A particle in a floor plan of eleven rectangles

· · · A ·
· B C D ·
E F G H I
J K · · ·

The columns are 1, 1, 1, 1 and 4 wide, and the rows, from the top, 3, 3, 3 and 2 high. Bound the lowest eigenvalue λ of the continuum −∇² in the lettered region, with ψ = 0 on its walls. Where is the coarse lower bound's slack?

Bounds are rounded outwards (lower ones down, upper ones up). Gaps come from the printed bounds.

Enlarging the region lowers λ, so the enclosing 8×11 box gives λ ≥ π²(1/64 + 1/121) ≥ 0.2357. Rounding it into a disc of the same area 40 also lowers it (Faber–Krahn), so λ ≥ 2.4048²π/40 ≥ 0.4542. Along a wall-to-wall chord of length ℓ, the kinetic energy is at least π²/ℓ² per unit probability. Summed over the axis-parallel chords through a point, 1/ℓ² is 1/81 + 1/64 = 145/5184 in H; 1/64 + 1/64 = 1/32 in F; 1/64 + 1/36 = 25/576 in G; 1/64 + 1/25 = 89/1600 in E; 1/81 + 1/9 = 10/81 in D; 1/64 + 1/9 = 73/576 in B and I; and no less in A, C, J and K. So λ ≥ 145π²/5184 ≥ 0.2760.

The inscribed 8×3 rectangle EFGHI gives λ ≤ 73π²/576 ≤ 1.251. A better trial state mixes the normalized ground states of three rectangles, each extended by zero: u₁ on EFGHI (8×3, level 1.251), u₂ on BCDFGH (3×6, level 1.371) and u₃ on EFJK (2×5, level 2.863). Where they overlap, (∫uᵢuⱼ, ∫∇uᵢ·∇uⱼ) is (0.376, 0.162) for u₁u₂; (0.175, 0.0966) for u₁u₃; (0.0735, −0.270) for u₂u₃. These are rounded to the safe side, and ψ = 10u₁ + 9u₂ + 2u₃ has ∫ψ² ≥ 262.326 and ∫|∇ψ|² ≤ 270.907, so λ ≤ 1.033.

Hersch's method gives each shared edge its own number p, and adds p∫ψ² over that edge to the energy on one side and −p∫ψ² on the other, which changes nothing in total. Each rectangle then separates into intervals with these Robin coefficients at their ends (∞ at walls), and λ is at least the lowest rectangle's level. The table gives each interval's two coefficients and its ground state, with rounded constants and coordinates measured within the rectangle, and adds up the exact levels, each rounded down.

rectangle | x ends: ground state | y ends: ground state | level ≥
A | (∞, ∞): sin(πx) | (−3, ∞): sinh(3.00(3−y)) | 9.869 − 9.000 = 0.869
B | (∞, −0.57): sin(1.09x) | (−0.61, ∞): sinh(0.572(3−y)) | 1.184 − 0.327 = 0.857
C | (0.57, 0.47): cos(0.977x − 0.53) | (−0.43, ∞): sinh(0.320(3−y)) | 0.954 − 0.103 = 0.851
D | (−0.47, ∞): sin(1.20(1−x)) | (−0.77, 3): sinh(0.760(3−y) + 0.26) | 1.431 − 0.579 = 0.852
E | (∞, −0.93): sin(0.455x) | (0.99, ∞): sin(0.817(3−y)) | 0.207 + 0.667 = 0.874
F | (0.93, −0.2): cos(0.660x − 0.95) | (1.5, 0.61): sin(0.642y + 0.40) | 0.434 + 0.412 = 0.846
G | (0.2, 0.16): cos(0.591x − 0.33) | (∞, 0.43): sin(0.706y) | 0.349 + 0.498 = 0.847
H | (−0.16, 0.51): cos(0.490x + 0.32) | (∞, 0.77): sin(0.783y) | 0.239 + 0.612 = 0.851
I | (−0.51, ∞): sinh(0.490(4−x)) | (∞, ∞): sin(πy/3) | −0.241 + 1.096 = 0.855
J | (∞, −0.33): sin(1.33x) | (∞, −0.99): sinh(0.946y) | 1.761 − 0.895 = 0.866
K | (0.33, ∞): sin(1.76(1−x)) | (∞, −1.5): sinh(1.49y) | 3.085 − 2.228 = 0.857

Hence λ ≥ 0.846, set by F. Subdividing tightens this. Each row below uses the optimal p on its grid for the lower bound, and Rayleigh–Ritz with piecewise biquadratic functions for the upper one. Graded parts grow as 1:3:5:… from both ends.

parts per side | numbers p | functions | lower | upper | gap/upper | time
1 | 13 | 27 | 0.851 | 0.957 | 11% | 8 ms
2 equal | 70 | 141 | 0.879 | 0.938 | 6.3% | 20 ms
4 equal | 316 | 633 | 0.901 | 0.931 | 3.2% | 50 ms
8 equal | 1336 | 2673 | 0.914 | 0.928 | 1.5% | 0.2 s
8 graded | 1336 | 2673 | 0.9206 | 0.9266 | 0.65% | 0.2 s
16 graded | 5488 | 10977 | 0.9245 | 0.9263 | 0.19% | 0.7 s

The certificate's 0.846 closes 83% of the gap between Faber–Krahn's 0.4542 and the upper bound 0.9263.

With undivided rectangles, the best p makes all 11 levels equal, and their Lagrange multipliers act as probabilities. On the best trial state the 11 inequalities have a total slack of 0.9263 − 0.851 ≈ 0.075. The shares, uncertified, are:

rectangle | multiplier | trial probability | slack
G | 27.8% | 29.6% | 6.6%
H | 20.8% | 21.5% | 33.9%
F | 18.2% | 17.2% | 35.4%
I | 12.5% | 13.3% | 7.9%
C | 10.0% | 9.0% | 0.2%
D | 3.6% | 3.3% | 4.3%
B | 3.2% | 3.1% | 2.2%
E | 3.2% | 2.7% | 8.2%
K | 0.4% | 0.2% | 1.3%
the other two together | 0.3% | 0.1% | <0.1%